Barta bounds for the odd (1,2) level of charges 4 and 1 in a plane at R = 2.5

An electron in ℝ² has H = −½Δ − 4/r_A − 1/r_B in atomic units, with A and B fixed 2.5 apart. With ξ = (r_A+r_B)/2.5 and η = (r_B−r_A)/2.5, the odd (1,2) state is y f(ξ)g(η), y being the coordinate across the axis, where f has one node and g has 2 nodes. We enclose its energy E without any integral.

Bounds are rounded outwards (lower ones down, upper ones up). Gaps come from the printed bounds.

For E = −(8/25)p², 2r_Ar_B(H−E) acts on fg as the sum of
X = −(ξ²−1)∂² − 3ξ∂ + p²(ξ²−1) − 12.5ξ and Y = −(1−η²)∂² + 3η∂ + p²(1−η²) − 7.5η.
X's second eigenvalue α and Y's third β grow with p and cancel at this level, so α + β ≥ 0 at some p proves E ≥ −(8/25)p². Barta's inequality, applied between the nodes, keeps them within the ranges of Xf/f and Yg/g for trial functions with the right numbers of nodes. These ratios have poles unless Xf and Yg vanish at the nodes.

From below, take p = 1.438, t = (ξ−1)/(ξ+1) in [0,1), and f = (ξ+1)^(2.85) e^(−1.438ξ)h(t). Then Xf/f has the term (2.876×4.35 − 12.5)ξ ≥ 0.0106, and the rest is −12.4716 − 9.5475t − [t(1−t)²h″ + (1.5 − 2.052t − 5.2t²)h′]/h. Put h = (t−0.402)exp(∫v dt) with v = ℓ + (t−0.402)(−0.21), where ℓ ≈ 0.5747 has the least degree that makes Xf vanish at 0.402. That makes the rest
−9.7290 − 0.6475t + 1.7330t² − 1.4943t³ + 0.3650t⁴ − 0.0441t⁵,
whose turning and end values are −9.7290 at t = 0, −9.8051 at 0.28, −9.7649 at 0.73 and −9.8168 at 1. Adding the ξ term's 0.0106, α ≥ −9.807.
Put g = (η+0.1)(η−0.73)exp(∫v dη) with v = ℓ + (η+0.1)(η−0.73)(−0.03), where ℓ ≈ 1.0637 + 0.1038η has the least degree that makes Yg vanish at −0.1 and 0.73. Then Yg/g = 2.0678 − 7.5η − 2.0678η² − (1−η²)(1.2588 + 0.2015η − 0.0489η² − 0.0074η³ + 0.0009η⁴) + 3η(1.0659 + 0.1227η − 0.03η²) − (−9.0000 − 4.5055η − 0.4529η² + 0.12η³), the last bracket coming from differentiating the factor (η+0.1)(η−0.73). That is
9.8091 + 0.0016η + 0.0607η² − 0.0011η³ − 0.0498η⁴ − 0.0074η⁵ + 0.0009η⁶,
whose turning and end values are 9.8278 at η = −1, 9.8300 at −0.87, 9.8091 at −0.01, 9.8267 at 0.74 and 9.8140 at 1. So β ≥ 9.809, α + β ≥ 0.002, and E ≥ −(8/25)(1.438)² ≥ −0.6618. Here and below, coefficients are shown rounded, but each step and value uses the exact ones.

From above, take p = 1.43, and f = (ξ+1)^(2.87) e^(−1.43ξ)h(t). Then Xf/f has the term (2.86×4.37 − 12.5)ξ ≤ −0.0018, and the rest is −12.5132 − 9.6719t − [t(1−t)²h″ + (1.5 − 1.98t − 5.24t²)h′]/h. Put h = (t−0.406)exp(∫v dt) with v = ℓ + (t−0.406)(−0.29), where ℓ ≈ 0.5851 has the least degree that makes Xf vanish at 0.406. That makes the rest
−9.8728 − 0.3641t + 1.5938t² − 2.0429t³ + 0.5758t⁴ − 0.0841t⁵,
whose turning and end values are −9.8728 at t = 0, −9.8983 at 0.16, −9.8778 at 0.47 and −10.1943 at 1. Adding the ξ term's −0.0018, α ≤ −9.874.
Put g = (η+0.1)(η−0.73)exp(∫v dη) with v = ℓ + (η+0.1)(η−0.73)(−0.03), where ℓ ≈ 1.0637 + 0.1038η has the least degree that makes Yg vanish at −0.1 and 0.73. Then Yg/g = 2.0449 − 7.5η − 2.0449η² − (1−η²)(1.2588 + 0.2015η − 0.0489η² − 0.0074η³ + 0.0009η⁴) + 3η(1.0659 + 0.1227η − 0.03η²) − (−9.0000 − 4.5055η − 0.4529η² + 0.12η³)
= 9.7862 + 0.0016η + 0.0836η² − 0.0011η³ − 0.0498η⁴ − 0.0074η⁵ + 0.0009η⁶,
whose turning and end values are 9.8278 at η = −1, 9.7862 at −0.01, 9.8183 at 0.86 and 9.8140 at 1. So β ≤ 9.828, α + β ≤ −0.046, and E ≤ −(8/25)(1.43)² ≤ −0.6543.

At p = 1.438, α's floor −9.807 becomes −11.23 with the node 0.402 at 0.392, −10.16 with the node 0.402 at 0.412 and −9.89 without the coefficient −0.21. At p = 1.438, β's floor 9.809 becomes 8.75 with the node −0.1 at −0.15, 8.39 with the node −0.1 at −0.05, 5.78 with the node 0.73 at 0.68, 6.58 with the node 0.73 at 0.78 and 9.68 without the coefficient −0.03. Without (ξ+1)^(2.85), Xf/f would fall like −8.186ξ and give no bound.

Tuning p, the nodes and the polynomials in the two exponents, of the listed degrees in t and η, gives these bounds on E. It starts from a fit to the finite-difference results below. The slack is how far the floors lie under α and β at the true p.
degrees | lower | upper | gap/(−E) | slack under α, β | time
1, 2 | −0.668 | −0.639 | 4.4% | 0.1, 0.07 | 0.1 s
1, 3 | −0.665 | −0.642 | 3.5% | 0.1, 0.007 | 0.1 s
2, 4 | −0.6598 | −0.6577 | 0.32% | 0.02, 0.0002 | 0.1 s
2, 5 | −0.6597 | −0.6577 | 0.30% | 0.02, 3×10⁻⁵ | 0.1 s
3, 6 | −0.65858 | −0.65834 | 0.036% | 0.0007, 8×10⁻⁶ | 0.1 s
4, 8 | −0.658553 | −0.658537 | 0.0024% | 0.0002, <10⁻⁶ | 0.1 s
5, 10 | −0.6585431 | −0.6585414 | 0.00026% | 1×10⁻⁵, <10⁻⁶ | 0.2 s

Finite differences, uncertified, give E ≈ −0.658543 and α = −β ≈ −9.818, with f vanishing at t ≈ 0.403 and g vanishing at η ≈ −0.100 and 0.730.